A ground-state bootstrap for a spin-½ chain with XYY, YYX, XZ and ZX terms

Each site n ∈ ℤ has a spin ½, with Pauli matrices Xₙ, Yₙ, Zₙ, and

H = Σₙ [−XₙYₙ₊₁Yₙ₊₂ − YₙYₙ₊₁Xₙ₊₂ − 0.75 (XₙZₙ₊₁ + ZₙXₙ₊₁)].

Without a trial state, bound ⟨XₙZₙ₊₁⟩ and the energy per site, e, in every translation-invariant ground state.

Bounds are rounded outwards (lower ones down, upper ones up). Widths and percentages come from the printed bounds.

A ground state is stationary and no local operator A can lower its energy, so ⟨[H, A]⟩ = 0 and ⟨A†[H, A]⟩ ≥ 0. Here

[H, Xₙ] = 2i(−0.75Xₙ₋₁Yₙ − 0.75YₙXₙ₊₁ + Xₙ₋₂Yₙ₋₁Zₙ + Xₙ₋₁ZₙYₙ₊₁ + Yₙ₋₁ZₙXₙ₊₁ + ZₙYₙ₊₁Xₙ₊₂),
[H, Yₙ] = 2i(0.75Xₙ₋₁Xₙ − 0.75Zₙ₋₁Zₙ + 0.75XₙXₙ₊₁ − 0.75ZₙZₙ₊₁ − Yₙ₋₂Yₙ₋₁Zₙ − ZₙYₙ₊₁Yₙ₊₂),
[H, Zₙ] = 2i(0.75Zₙ₋₁Yₙ + 0.75YₙZₙ₊₁ − Xₙ₋₂Yₙ₋₁Xₙ + Yₙ₋₂Yₙ₋₁Yₙ − Xₙ₋₁XₙYₙ₊₁ − Yₙ₋₁XₙXₙ₊₁ − XₙYₙ₊₁Xₙ₊₂ + YₙYₙ₊₁Yₙ₊₂).

A semidefinite program over locally translation-invariant density matrices on four spins gives only ⟨XₙZₙ₊₁⟩ ≥ −0.708. Each line adds one equation, or the real part of one inequality, rescaled and with its strings translated to the origin. It was picked for its gain and brevity, from up to 12 violated ones tried at that step. Its value at the previous optimum and the program's new bound follow.
- A = Y₁ + 2Y₂ − iX₁X₂: ⟨24X₁Z₂ − 9Y₁Y₂ + 24Z₁X₂ − 9X₁X₃ + 14X₁Y₂Y₃ + 14Y₁Y₂X₃ + 12Y₁Z₂Y₃⟩ ≥ 9 (was −16.97), and still ⟨XₙZₙ₊₁⟩ ≥ −0.708.
- A = X₁Y₂: ⟨3X₁ + 4X₁Z₂ + 4Z₁X₃ + 3X₁X₂X₃ − 3X₁Y₂Y₃ − 3X₁Z₂Z₃ + 4X₁Y₂Z₃Y₄ − 4X₁Z₂Y₃Y₄⟩ = 0 (was −5.66), and now ⟨XₙZₙ₊₁⟩ ≥ −0.597.
- A = 2X₁Z₂ + Y₁Y₂: ⟨15X₁Z₂ + 3Z₁X₂ + 6X₁X₃ + 6Z₁Z₃ + 28X₁Y₂Y₃ + 12Y₁Y₂X₃ − 8Y₁Z₂Y₃ + 8Z₁Y₃Y₄⟩ ≥ 0 (was −17.84), and now ⟨XₙZₙ₊₁⟩ ≥ −0.490.
- A = 3X₁Y₂ − Y₁Z₂: ⟨45X₁Z₂ + 9Y₁Y₂ + 15Z₁X₂ + 9X₁X₃ + 9Z₁Z₃ + 12X₁X₂Z₃ + 58X₁Y₂Y₃ + 12X₁Z₂X₃ + 26Y₁Y₂X₃ + 12Z₁Y₃Y₄⟩ ≥ 0 (was −2.73), and now ⟨XₙZₙ₊₁⟩ ≥ −0.485.

Starting afresh from ⟨XₙZₙ₊₁⟩ ≤ 0.708:
- A = 3Z₁X₂ + iZ₁Y₂: ⟨18X₁ − 3X₁Z₂ − 63Z₁X₂ − 52X₁Y₂Y₃ − 116Y₁Y₂X₃ + 18Z₁X₂Z₃ + 24X₁Y₂Y₃Z₄ + 24Y₁Y₂X₃Z₄⟩ ≤ 0 (was 14.85), and still ⟨XₙZₙ₊₁⟩ ≤ 0.708.
- A = X₁Y₂: ⟨3X₁ + 4X₁Z₂ + 4Z₁X₃ + 3X₁X₂X₃ − 3X₁Y₂Y₃ − 3X₁Z₂Z₃ + 4X₁Y₂Z₃Y₄ − 4X₁Z₂Y₃Y₄⟩ = 0 (was 0.78), and still ⟨XₙZₙ₊₁⟩ ≤ 0.708.
- A = Z₁Y₂: ⟨3Z₁ + 4X₁X₂ + 4X₁X₃ − 4Y₁Y₃ − 3Z₁X₂X₃ − 3Z₁Y₂Y₃ + 3Z₁Z₂Z₃ + 4X₁Y₂X₃Y₄ − 4Y₁Y₂Y₃Y₄ + 4Z₁Z₂Y₃Y₄⟩ = 0 (was −3.99), and now ⟨XₙZₙ₊₁⟩ ≤ 0.702.
- A = Y₁X₂: ⟨3X₁ + 4Z₁X₂ + 4X₁Z₃ + 3X₁X₂X₃ − 3Y₁Y₂X₃ − 3Z₁Z₂X₃ − 4Y₁Y₂Z₃X₄ + 4Y₁Z₂Y₃X₄⟩ = 0 (was 1.04), and now ⟨XₙZₙ₊₁⟩ ≤ 0.697.

Starting afresh from e ≤ 1.848:
- A = X₂ + iX₁Y₂: ⟨6X₁Z₂ + 3Z₁X₂ − 3X₁X₃ + 10X₁Y₂Y₃ − 4X₁Z₂X₃ + 6Y₁Y₂X₃ − 4Z₁X₂X₃⟩ ≥ 3 (was −17.56), and now e ≤ 0.355.
- A = 3Y₁X₂ − Z₁Y₂: ⟨15X₁Z₂ + 9Y₁Y₂ + 45Z₁X₂ + 9X₁X₃ + 9Z₁Z₃ + 26X₁Y₂Y₃ + 12X₁Z₂X₃ + 58Y₁Y₂X₃ + 12Z₁X₂X₃ + 12Y₁Y₂Z₄⟩ ≥ 0 (was −37.33), and now e ≤ 0.132.
- A = 2Y₁ + Y₂ + 2iZ₁Z₂: ⟨33X₁Z₂ − 18Y₁Y₂ + 33Z₁X₂ − 18Z₁Z₃ + 26X₁Y₂Y₃ + 26Y₁Y₂X₃ − 16Y₁Y₂Z₄ − 8Z₁Y₃Y₄⟩ ≥ 18 (was −33.54), and now e ≤ −0.089.

The state may be averaged over complex conjugation and over the Pauli strings that commute with H, which settles many equations. With the remaining ones that fit the window (for single strings A within it), and the inequalities of all A on k adjacent spins, the bounds are as follows. Widths are those of e, relative to the estimate |e| ≈ 1.7505 from the trial state below.

spins | k | equations | ⟨XₙZₙ₊₁⟩ | e | width / |e| | time
3 | 1 | 1 | −0.708 to 0.708 | −2.434 to 0.001 | 139% | 0.06 s
4 | 2 | 5 | −0.388 to 0.683 | −1.839 to −0.371 | 84% | 0.1 s
5 | 3 | 22 | −0.033 to 0.594 | −1.7807 to −0.895 | 51% | 2 s
6 | 3 | 94 | 0.025 to 0.566 | −1.7804 to −0.914 | 49% | 22 s

A matrix-product state of bond dimension 32 has ⟨XₙZₙ₊₁⟩ = 0.5532 and proves e ≤ −1.7505. On five spins:

conditions | ⟨XₙZₙ₊₁⟩
equations only | −0.642 to 0.642
equations, k = 1 | −0.537 to 0.642
equations, k = 2 | −0.325 to 0.635
equations, k = 3 | −0.033 to 0.594
e ≤ −1.7505 only | 0.456 to 0.597
equations, k = 3, e ≤ −1.7505 | 0.486 to 0.589

The interval from commutators, of width 0.627, is 4.4 times wider than the one from the trial energy, of width 0.141. On five spins positivity alone gives e ≥ −1.7818, and commutators raise that to −1.7807, closing about 4% of its gap to −1.7505. Without a trial state, the best bounds are 0.025 ≤ ⟨XₙZₙ₊₁⟩ ≤ 0.566 and −1.7804 ≤ e ≤ −0.914. They come from the first table's row for six spins. The programs' certificates are not printed.